Error bounds on the dipole moment μ_z of GaO⁻

GaO⁻ has a bond of 1.72 Å, with z pointing from Ga to O. Ĥ is the Coulomb Hamiltonian of 8 electrons (32 more are frozen) in 7 orbitals: 9σ² 4π⁴ 10σ² of Hartree–Fock (RHF) in aug-cc-pVDZ, and the 3 virtual combinations closest to the STO-3G space. Its rounded integrals define a finite-basis problem, not the continuum one. Energies are in mEh, with totals counted from E(RHF) = −1998.092 Eh. The Fock levels are 9σ −271 (61% on O), 4π −164 (85% on O), 10σ −106 (75% on Ga), 5π 403 (86% on Ga) and 11σ 668 (73% on Ga). Percentages are uncertified weights of orbitals on atoms and, below, of vectors in excitations i → a of the RHF determinant (only the largest are listed).

ψ is the lowest of 142 ¹A₁ states (in C₂v), and A is the dipole moment μ_z, Σqz over all charges q, about the centre of nuclear charge (in D). Operators are projected on these states. Enclose ⟨A⟩ in ψ from the means E, a and standard deviations σ, Δ of Ĥ, A in trial states φ: Ritz vectors in the Hartree–Fock determinant's Krylov spaces. A sharp floor under the second level may be used. Bounds are rounded outwards. Widths are taken from the printed bounds; other table entries, intermediate steps and diagnostics use unrounded values.

As an exception, ratios quoted in the text come from the printed numbers. Bounds on sin θ are rounded up, and the worst-case cos θ down.

The one-electron matrix of A has the rounded eigenvalues −6.88, −6.46 (×2), −1.25, 1.42 (×2), 6.07, and the frozen electrons add 22.10. Filling the unrounded ones from either end with 4 pairs gives A₋ = −20.1 ≤ A ≤ A₊ = 37.5. Shell by shell, RHF gives 22.095 (frozen electrons) − 2×3.877 (9σ) − 4×5.802 (4π) + 2×2.682 (10σ) ≈ −3.50. The determinant's Δ² = 2×3.27² (10σ → 11σ) + 4×2.19² (4π → 5π) + 2×0.518² (9σ → 11σ) ≈ 6.41², and its σ² = 254² is 35% 4π² → 5π², 23% 4π 10σ → 5π 11σ and 17% 9σ 4π → 5π 11σ. The second ¹A₁ level (89% 4π → 5π), rounded down, is β = 176. A verified Cholesky factorization of Ĥ − β plus a rank-one term proves that only ψ lies below it (this step needs the whole matrix, and is not timed below).

Write ψ = φ cos θ + χ sin θ, with χ ⊥ φ. Any admixture of levels above β adds to the spread of φ's energy, so (Temple, Eckart) tan θ ≤ σ/(β − E), which for Krylov 2 is 149.2/(176 + 47.7): at worst, sin θ = 0.555 and cos θ = 0.8318. If B ⪰ 0 has mean b in φ, Cauchy–Schwarz gives ⟨B⟩ ≥ ⟨ψ|B|φ⟩²/b ≥ (b cos θ − Δ sin θ)²/b for a positive bracket (Weinhold). Here a = −3.22 and Δ = 5.734. For B = A + 20.1 the bracket is 16.88×0.8318 − 5.734×0.555 = 10.86, so ⟨A⟩ ≥ −20.1 + 10.86²/16.88 ≈ −13.2. For B = 37.5 − A the bracket is 40.72×0.8318 − 5.734×0.555 = 30.69, so ⟨A⟩ ≤ 37.5 − 30.69²/40.72 ≈ 14.4.

The same steps for each trial state, with the milliseconds taken to find it, give:
φ | dimension | ms | E | σ | a | Δ | sin θ ≤ | lower | upper
RHF | 1 | <0.1 | 0.0 | 254 | −3.50 | 6.41 | 0.822 | −19.1 | 29.6
Krylov 2 | 2 | 0.1 | −47.7 | 149 | −3.22 | 5.73 | 0.555 | −13.2 | 14.4
Krylov 4 | 4 | 0.2 | −59.2 | 56.7 | −2.99 | 5.51 | 0.235 | −6.4 | 1.8
Krylov 6 | 6 | 0.2 | −61.2 | 23.2 | −2.85 | 5.61 | 0.0975 | −4.1 | −1.3
Krylov 8 | 8 | 0.3 | −61.7 | 10.8 | −2.78 | 5.69 | 0.0456 | −3.4 | −2.1
Krylov 12 | 12 | 0.4 | −61.7 | 0.597 | −2.774 | 5.68 | 0.00251 | −2.804 | −2.745
Krylov 16 | 16 | 0.5 | −61.7 | 0.0274 | −2.7742 | 5.68 | 0.000116 | −2.7756 | −2.7729

The RHF value, −3.50217, is first excluded by Krylov 8, and Krylov 16 proves that correlation in this space raises ⟨A⟩ by 0.7265 to 0.7293 D. ⟨A⟩ is negative, as Krylov 6 is the first to prove. The width at Krylov 16 is 0.37% of 0.728, the distance from RHF's −3.502 to the uncertified true −2.774.

Diagonalization (uncertified) gives E₀ = −61.75 and ⟨A⟩ = −2.77407, and locates the slack. For some of the trial states, the table compares the bound on sin θ that an exact E₀ would allow with the true value, and then shows what the error χ is made of and how much it changes ⟨A⟩:
φ | E − E₀ | Eckart's √((E − E₀)/(β − E₀)) | true sin θ | χ | cosine of χ and (A − a)φ | linear term, sin 2θ ⟨χ, Aφ⟩ | ⟨A⟩ − a
Krylov 2 | 14 | 0.25 | 0.14 | 53% singles | 0.27 | 0.42 | 0.44
Krylov 4 | 2.6 | 0.11 | 0.072 | 79% singles | 0.25 | 0.20 | 0.21
Krylov 6 | 0.56 | 0.049 | 0.035 | 82% singles | 0.18 | 0.071 | 0.076
Krylov 8 | 0.089 | 0.020 | 0.012 | 71% singles | 0.076 | 0.010 | 0.011
Krylov 12 | 0.00022 | 0.00098 | 0.00047 | 56% doubles | 0.069 | 0.00037 | 0.00037

At Krylov 4, the bound on sin θ is 3.3 times the truth: it allows for an error only 238 above E₀, while the root-mean-square excitation is 787.

With Krylov 16's sin θ ≤ 0.000116, other observables are bounded too:
observable | range | RHF | a | Δ | lower | upper
spatial extent, Σr² over the 8 active electrons, about the centre of nuclear charge (in a₀²) | [61.4, 84.4] | 82.2613 | 81.7392 | 3.12 | 81.7384 | 81.7400
electric field gradient at Ga, Σq(3z² − r²)/r⁵ over all other charges q, about that nucleus (in a.u.) | [−10.7, 9.3] | −2.8729 | −2.3363 | 3.39 | −2.3372 | −2.3355

Varying Ga–O, with new orbitals, Krylov 16 gives:
Ga–O | β − E | σ | sin θ ≤ | range | a | Δ | lower | upper
1.50 Å | 296 | 0.0132 | 4.45×10⁻⁵ | [−17.7, 34.4] | −1.18006 | 5.26 | −1.18053 | −1.17959
1.72 Å | 238 | 0.0274 | 0.000116 | [−20.1, 37.5] | −2.7742 | 5.68 | −2.7756 | −2.7729
2.00 Å | 177 | 0.0640 | 0.000363 | [−23.1, 41.6] | −4.7274 | 6.17 | −4.7319 | −4.7228
2.30 Å | 126 | 0.175 | 0.00139 | [−26.1, 46.6] | −6.427 | 6.58 | −6.446 | −6.409
2.80 Å | 72 | 0.575 | 0.00802 | [−30.1, 56.7] | −6.70 | 6.74 | −6.81 | −6.58

So ⟨A⟩ falls at each step from 1.50 Å to 2.80 Å.